One electron on the bare nuclei of C₃H₃NO (SMILES C#CNC=O)

The 8 nuclei of C₃H₃NO are fixed by this idealized Z-matrix, in bohr and degrees:
C1
C2 C1 2.25
N3 C2 2.55 C1 180
C4 N3 2.6 C2 129
O5 C4 2.3 N3 127 C2 0
H6 C1 2 C2 180
H7 N3 1.9 C2 114 C4 180
H8 C4 2.1 N3 111 C2 180
One nonrelativistic electron in ℝ³ has H = −½Δ − Σ Zᵢ/rᵢ in atomic units. We enclose the deepest levels of this ion, C₃H₃NO³⁵⁺.

Bounds are rounded outwards (lower ones down, upper ones up). Percentages come from the printed numbers.

Near a nucleus Z, the other 7 attract by Φ + U₁ + U₂ + …, where the multipole Uₗ has the angular mean square (Mₗrˡ)²/(2l+1), so M₁ is the field. Its 1s level should be near e = −Z²/2 − Φ. Distances are shown rounded, but all sums use them unrounded.
C1: Φ = 6/2.25 + 7/4.8 + 6/6.75 + 8/7.26 + 1/2 + 1/5.84 + 1/8.54 ≈ 6.905, so e ≈ −24.905. The fields, 1.2 from C2, 0.30 from N3, 0.25 from H6, 0.15 from O5 and 3 more, combine to M₁ = 1.53; M₂ = 0.748 and M₃ = 0.188.
C2: Φ = 6/2.25 + 7/2.55 + 6/4.65 + 8/5.59 + 1/4.25 + 1/3.75 + 1/6.33 ≈ 8.793, so e ≈ −26.793. The fields, 1.2 from C1, 1.1 from N3, 0.28 from C4, 0.26 from O5 and 3 more, combine to M₁ = 0.445; M₂ = 1.03 and M₃ = 0.067.
N3: Φ = 6/4.8 + 6/2.55 + 6/2.6 + 8/4.39 + 1/6.8 + 1/1.9 + 1/3.88 ≈ 8.665, so e ≈ −33.165. The fields, 0.92 from C2, 0.89 from C4, 0.42 from O5, 0.28 from H7 and 3 more, combine to M₁ = 0.939; M₂ = 0.586 and M₃ = 0.290.
C4: Φ = 6/6.75 + 6/4.65 + 7/2.6 + 8/2.3 + 1/8.67 + 1/3.85 + 1/2.1 ≈ 9.202, so e ≈ −27.202. The fields, 1.5 from O5, 1.0 from N3, 0.28 from C2, 0.23 from H8 and 3 more, combine to M₁ = 1.26; M₂ = 0.787 and M₃ = 0.403.
O5: Φ = 6/7.26 + 6/5.59 + 7/4.39 + 6/2.3 + 1/8.95 + 1/5.996 + 1/3.85 ≈ 6.643, so e ≈ −38.643. The fields, 1.1 from C4, 0.36 from N3, 0.19 from C2, 0.11 from C1 and 3 more, combine to M₁ = 1.75; M₂ = 0.568 and M₃ = 0.222.

Cutting space into disjoint balls and their exterior, with Neumann conditions, lowers every level. For a nucleus alone in a ball of radius d, the slopes of hydrogen's regular s and p solutions at Zd give floors, in units of Z²: O (d = 1.1) has its first two levels above −0.501×64 and −0.151×64; N (d = 0.8) has its first two levels above −0.503×49 and −0.181×49; C (d = 0.9) has its first two levels above −0.504×36 and −0.183×36; H (d = 0.6) has no level under −2.557. In N3's ball the others attract by at most Σ Z/(distance − 0.8) ≈ 6/4 + 6/1.75 + 6/1.8 + 8/3.59 + 1/6 + 1/1.1 + 1/3.08, which rounds up to 11.9. The exterior's potential is harmonic, so it is lowest on some ball's surface. For each ball, here are that attraction, the floors under its first two levels, and the floor under the potential on its surface.
ball | others | first | second | surface
C1 | 9.8 | −28.0 | −16.4 | −16.5
C2 | 12.9 | −31.1 | −19.5 | −19.6
N3 | 11.9 | −36.6 | −20.8 | −20.7
C4 | 13.8 | −32.0 | −20.4 | −20.5
O5 | 10.2 | −42.3 | −19.9 | −17.5
H7 (the worst H) | 12.2 | −14.8 | – | −13.9
So at most 5 levels lie under ρ = −20.8, set by N3's second level, and the ground energy is at least −42.3, against −648 for the united atom.

With that count, Temple's lower bound lies about σ²/(−20.8 − e) under the energy of a trial function with variance σ². A plain 1s has σ² ≈ M₁²/Z² + 9M₂²/2Z⁴ + 45M₃²/Z⁶. The factor 1 + Σ Uₗ(1/(lZ²) + r/((l+1)Z)), over l ≤ L, cancels those multipoles and gains about 9M₁²/4Z⁴ + 15M₂²/2Z⁶ + 525M₃²/8Z⁸.
C1: σ² ≈ 1.53²/36 + 0.748²/288 + 0.188²/1037 ≈ 0.067, and with every remainder bounded it is at most 0.068, costing 0.068/4.11 = 0.017. Polarizing gains 0.0041 + 9.0×10⁻⁵ + 1.4×10⁻⁶, and leaves σ² ≤ 0.0030, 0.00031, 0.00023 for L = 1, 2, 3.
C2: σ² ≈ 0.445²/36 + 1.03²/288 + 0.067²/1037 ≈ 0.0092, and with every remainder bounded it is at most 0.0095, costing 0.0095/5.99 = 0.0016. Polarizing gains 0.00034 + 0.00017 + 1.8×10⁻⁷, and leaves σ² ≤ 0.0039, 4.5×10⁻⁵, 4.4×10⁻⁵ for L = 1, 2, 3.
N3: σ² ≈ 0.939²/49 + 0.586²/534 + 0.290²/2614 ≈ 0.019, and with every remainder bounded it is at most 0.019, costing 0.019/12.4 = 0.0015. Polarizing gains 0.00083 + 2.2×10⁻⁵ + 9.6×10⁻⁷, and leaves σ² ≤ 0.00071, 4.8×10⁻⁵, 8.1×10⁻⁶ for L = 1, 2, 3.
C4: σ² ≈ 1.26²/36 + 0.787²/288 + 0.403²/1037 ≈ 0.046, and with every remainder bounded it is at most 0.047, costing 0.047/6.40 = 0.0073. Polarizing gains 0.0028 + 0.00010 + 6.3×10⁻⁶, and leaves σ² ≤ 0.0026, 0.00035, 0.00012 for L = 1, 2, 3.
O5: σ² ≈ 1.75²/64 + 0.568²/910 + 0.222²/5825 ≈ 0.048, and with every remainder bounded it is at most 0.049, costing 0.049/17.8 = 0.0028. Polarizing gains 0.0017 + 9.2×10⁻⁶ + 1.9×10⁻⁷, and leaves σ² ≤ 0.00050, 3.6×10⁻⁵, 2.4×10⁻⁵ for L = 1, 2, 3.

Lehmann's method treats the 5 functions together: if (H−λ)(H−ρ) is negative on the span of m of them, m levels lie between λ and ρ. Terms between sites are bounded by Cauchy–Schwarz. This and Ritz's upper bounds take 0.5 s of interval arithmetic. The table has each level's enclosure without polarization, its widths before rounding as L grows, and the best enclosure.
level | near | L=0 | widths at L=1, 2, 3 | best | width/Φ
1 | O5 | [−38.6453, −38.6425] | 3×10⁻⁵, 2×10⁻⁶, 1×10⁻⁶ | [−38.644228, −38.644226] | 3×10⁻⁵%
2 | N3 | [−33.1665, −33.1649] | 6×10⁻⁵, 4×10⁻⁶, 6×10⁻⁷ | [−33.1658196, −33.1658189] | 8×10⁻⁶%
3 | C4 | [−27.2091, −27.2016] | 0.0004, 5×10⁻⁵, 2×10⁻⁵ | [−27.20457, −27.20454] | 0.0003%
4 | C2 | [−26.7950, −26.7933] | 0.0007, 1×10⁻⁵, 1×10⁻⁵ | [−26.79392, −26.79390] | 0.0002%
5 | C1 | [−24.922, −24.905] | 0.0007, 8×10⁻⁵, 6×10⁻⁵ | [−24.90957, −24.90950] | 0.001%

The C levels spread over at least 2.29, from C4 up to C1. To more digits C1's e is in [−24.9052753, −24.9052752], so level 5 lies between 0.00422 and 0.00430 below it. The balls' −42.3 was 9.5% too low.